A moment hierarchy for spins 5/2 on a heptagonal trapezohedron

All 16 sites have spin s = 5/2. H = Σ J Sᵢ·Sⱼ over 28 bonds:
J = 1 on 1–15, 2–16, 3–15, 4–16, 5–15, 6–16, 7–15, 8–16, 9–15, 10–16, 11–15, 12–16, 13–15, 14–16
J = −1 on 1–2, 1–14, 2–3, 3–4, 4–5, 5–6, 6–7, 7–8, 8–9, 9–10, 10–11, 11–12, 12–13, 13–14
It has 2.8×10¹² states and 28 site symmetries. Enclose its ground-state energy E₀.

Bounds, including those in the coupled state's steps, are rounded outwards (lower ones down, upper ones up). Gaps and percentages come from the printed bounds.

Luttinger–Tisza. As a matrix, J + diag(μ) ⪰ 0 for μ = 3 on {1…14} and 7 on {15,16}. Then H + ½Σ μSᵢ² is a sum of squares, and E₀ ≥ −½Σ μ s(s+1) = −½(14×3×8.75 + 2×7×8.75) ≥ −245.00. With s² instead, unentangled states have ⟨H⟩ ≥ −175.00.

Or split H into solvable pieces and their symmetry images, and add up the minima. S(A) sums the spins on the sites A:
  S₁₅·S(1,3,5,7,9,11,13) ≥ −(5/2)×(35/2 + 1) = −46.25; likewise S₁₆·S(2,4,6,8,10,12,14)
  −S₁·S₂ ≥ −(5/2)×(5/2) = −6.25 [14 images]
So E₀ ≥ −2×46.25 − 14×6.25 = −180. Luttinger–Tisza's optimum would make S₁₅·S(1,3,5,7,9,11,13) ≈ −61, below its minimum.

From above, couple spins of sizes a and b to c (a ⊗ b → c), step by step. In a coupled state Sᵢ acts as gᵢS(A) (projection theorem), with g = 1 at first. Joining A to B adds the energy K times the product S(A)·S(B), where K = Σ J gᵢgⱼ over the bonds between them:
  Align S(1,3,5,7,9,11,13) to 35/2: g = 1/7.
  Align S(2,4,6,8,10,12,14) to 35/2: g = 1/7.
  S(2,4,6,8,10,12,14) with S₁₆, 35/2 ⊗ 5/2 → 15: product (240 − 323.75 − 8.75)/2 = −46.25, K = 7×1×(1/7) = 1, energy −46.25; g scales by (323.75 − 46.25)/240 = 37/32 and −5/32.
  S(1,3,5,7,9,11,13) with S₁₅, 35/2 ⊗ 5/2 → 15: product (240 − 323.75 − 8.75)/2 = −46.25, K = 7×1×(1/7) = 1, energy −46.25; g scales by (323.75 − 46.25)/240 = 37/32 and −5/32.
  S(1,3,5,7,9,11,13,15) with S(2,4,6,8,10,12,14,16), 15 ⊗ 15 → 30: product (930 − 240 − 240)/2 = 225, K = −14×1×(37/224)×(37/224) < −0.38197, energy < −85.94.
So E₀ ≤ −2×46.25 − 85.94 = −178.44, with S = 30.

Matrix-product states of spin 30 keeping 10 and 30 multiplets (1 s) certify E₀ ≤ −179.0634 and −179.0662. From below, minimize ⟨H⟩ over moments that obey ⟨O†O⟩ ≥ 0 for O in a growing span of operators, and two commutator conditions that any ground state meets. Quadratics are Sᵢ·Sⱼ, Sᵢ×Sⱼ and the symmetric traceless tensors SᵢᵃSⱼᵇ (also with i = j). Gaps are relative to the best trial energy, −179.0662:
  the identity and the 16 spins, which is Luttinger–Tisza with the best μ (10 moments, <0.1 s): E₀ ≥ −245.00, gap 37%
  + quadratics on the 28 bonds (87 moments, <0.1 s): E₀ ≥ −180.06, gap 0.55%
  + quadratics on 84 pairs within distance 2 (303 moments, 0.4 s): E₀ ≥ −179.089, gap 0.013%
  + quadratics on all 120 pairs (329 moments, 0.6 s): E₀ ≥ −179.0725, gap 0.0035%
  + ⟨[H, Sᵢ·Sⱼ×Sₖ]⟩ = 0 (329 moments, 0.5 s): E₀ ≥ −179.0718, gap 0.0031%
  + ⟨[O†, [H, O]]⟩ ≥ 0 (329 moments, 1 s): E₀ ≥ −179.0709, gap 0.0026%
  + Sᵢ(Sⱼ·Sₖ) and Sᵢ·Sⱼ×Sₖ on connected sites (1868 moments, 9 s): E₀ ≥ −179.0664, gap <0.001%
So −11.19165 ≤ E₀/16 ≤ −11.19163. Entanglement gains at least −175 + 179.0662 = 4.0662, and the enclosure's width, 0.0002, is 0.0049% of that.

The quadratics gain 65.9275 in reaching −179.0725. That bound falls to −183.41 (7% of the gain lost) without Sᵢ·Sⱼ, falls to −225.36 (70% of the gain lost) without Sᵢ×Sⱼ and barely changes without the tensors.

Uncertified mean ⟨Sᵢ·Sⱼ⟩ in the last relaxation (trial state in brackets), for 98 of the 120 pairs:
  distance 1: 6.21 (6.21) on 14 pairs like 1–2, −6.58 (−6.58) on 14 pairs like 1–15
  distance 2: 6.25 (6.25) on 14 pairs like 1–3, 6.25 (6.25) on 14 pairs like 1–5, 6.25 (6.25) on 14 pairs like 1–7, −6.11 (−6.11) on 14 pairs like 1–16
  distance 3: 6.21 (6.21) on 14 pairs like 1–4
The pieces' gap of 0.52% arises as the trial state's unrounded correlations give S₁₅·S(1,3,5,7,9,11,13) ≈ −46.07 against −46.25 and −S₁·S₂ ≈ −6.21 against −6.25.

With ⟨H⟩ at most the trial energy, quadratics and commutators certify that in any ground state ⟨Sᵢ·Sⱼ⟩, averaged over the 14 pairs like 1–2, is in [6.2, 6.21], out of [−8.75, 6.25]. Likewise 929.8 ≤ S(S+1) ≤ 930.1, so the total spin is 30. As no loop is frustrated, Lieb–Mattis agrees.